Bound states of a network with seven attractive vertices and one lead

The wires are AC, DG, EI, GH of length 1; AB, AD, CF, DE, HI of length 2. A half-infinite lead starts at E. A continuous ψ has the energy ∫ψ′² + Σαψ(vertex)², with α = −1 at A, C, D, E, G, H and I; α = 0 at B and F. Count the levels λ = −κ² below the continuum, and bound them.

Bounds on λ and κ are rounded outwards (lower ones down, upper ones up), and for the supersolution κ coth κℓ is rounded down and κ/sinh κℓ up. Percentages and factors come from the printed bounds, and are rounded up.

For given vertex values, named after the vertices, the least energy is approached with ψ linear on the wires and nearly constant on the leads:

A² + B²/2 + C²/2 + D² + E²/2 + F²/2 + G² + H²/2 + I²/2 − AB − 2AC − AD − CF − DE − 2DG − 2EI − 2GH − HI
= (1/2)(B − A)² + (1/2)(F − C)² + (1/2)(A − 2C − D)² − 2(C + D/2)² + (D − E/2 − G)² + (1/4)(E − 2G − 4I)² − (G + H + 2I)² + (3/2)(H + I)² − I².

With three negative squares, there are exactly three negative levels.

Cutting every wire at its midpoint lowers all levels, and forcing ψ = 0 at a vertex's neighbours raises the lowest. Either way, each attractive vertex is left at the centre of a star, whose κ solves one equation.

vertex | cut star | pinned star
A, D | κ[tanh(κ/2) + 2 tanh(κ)] = 1, κ ≤ 0.67 | unbound: Σ1/ℓ = 2 ≥ 1
C, H, I | κ[tanh(κ/2) + tanh(κ)] = 1, κ ≤ 0.888 | unbound: Σ1/ℓ = 3/2 ≥ 1
E | κ[1 + tanh(κ/2) + tanh(κ)] = 1, κ ≤ 0.562 | unbound: Σ1/ℓ = 3/2 ≥ 1
G | κ[2 tanh(κ/2)] = 1, κ ≤ 1.044 | unbound: Σ1/ℓ = 2 ≥ 1

So λ₁ ≥ −1.09. No pinned star binds, though the network does.

For given vertex values, the least energy plus κ²∫ψ² is a quadratic form. Its matrix Q has the diagonal α + κ×(leads) + Σκ coth κℓ and the off-diagonals −κ/sinh κℓ. At κ = 0.82, (κ coth κℓ, κ/sinh κℓ) is (1.214, 0.897) for ℓ = 1; (0.884, 0.331) for ℓ = 2. Rounded down and applied to (10, 4, 10, 28, 20, 4, 49, 50, 32), Q gives

A: 1.982×10 − 0.331×(4 + 28) − 0.897×10 = 0.258
B: 0.884×4 − 0.331×10 = 0.226
C: 1.098×10 − 0.897×10 − 0.331×4 = 0.686
D: 1.982×28 − 0.331×(10 + 20) − 0.897×49 = 1.613
E: 1.918×20 − 0.331×28 − 0.897×32 = 0.388
F: 0.884×4 − 0.331×10 = 0.226
G: 1.428×49 − 0.897×(28 + 50) = 0.006
H: 1.098×50 − 0.897×49 − 0.331×32 = 0.355
I: 1.098×32 − 0.897×20 − 0.331×50 = 0.646

Such a positive vector with no negative row (a supersolution) makes Q positive semidefinite, so λ₁ ≥ −0.6724. In general Q has one negative pivot for each level below −κ². Take the pivots from A to I.

At κ = 0.812 they are 1.97, 0.821, 0.650, 1.87, 1.84, 0.703, 0.973, 0.259, 0.0089, and at 0.811 the negative one is I's −0.0044, so −0.6594 ≤ λ₁ ≤ −0.6577.
At κ = 0.624 they are 1.60, 0.641, 0.230, 1.19, 1.36, −0.108, 1.81, 0.377, 0.035, and at 0.623 the negative ones are F's −0.12 and I's −0.023, so −0.3894 ≤ λ₂ ≤ −0.3881.
At κ = 0.327 they are 1.17, 0.384, −0.613, 1.44, 0.781, 0.764, 0.108, −8.33, 5.8×10⁻⁵, and at 0.326 the negative ones are C's −0.62, H's −8.6 and I's −0.0025, so −0.10693 ≤ λ₃ ≤ −0.10627.

Against those upper bounds, κ² of the deepest cut stars overstates the binding energies by at most 66%, a factor of 2.1 and a factor of 7.5, and the supersolution, with κ set just above the numerical ground state's, overstates the first by at most 2.3%.

With R the inverse of the zero-energy form's matrix, changing one α by −1/Rᵥᵥ makes that form singular, and a level passes through zero.

vertex | α | Rᵥᵥ | the count becomes
A | −1 | 0 | 3 for every α
B | 0 | 2 | 4 for α < −1/2
C | −1 | −1/3 | 2 for α ≥ 2
D | −1 | 2/3 | 4 for α < −5/2
E | −1 | −4/3 | 2 for α ≥ −1/4
F | 0 | 5/3 | 4 for α < −3/5
G | −1 | −4/3 | 2 for α ≥ −1/4
H | −1 | −1/3 | 2 for α ≥ 2
I | −1 | −1 | 2 for α ≥ 0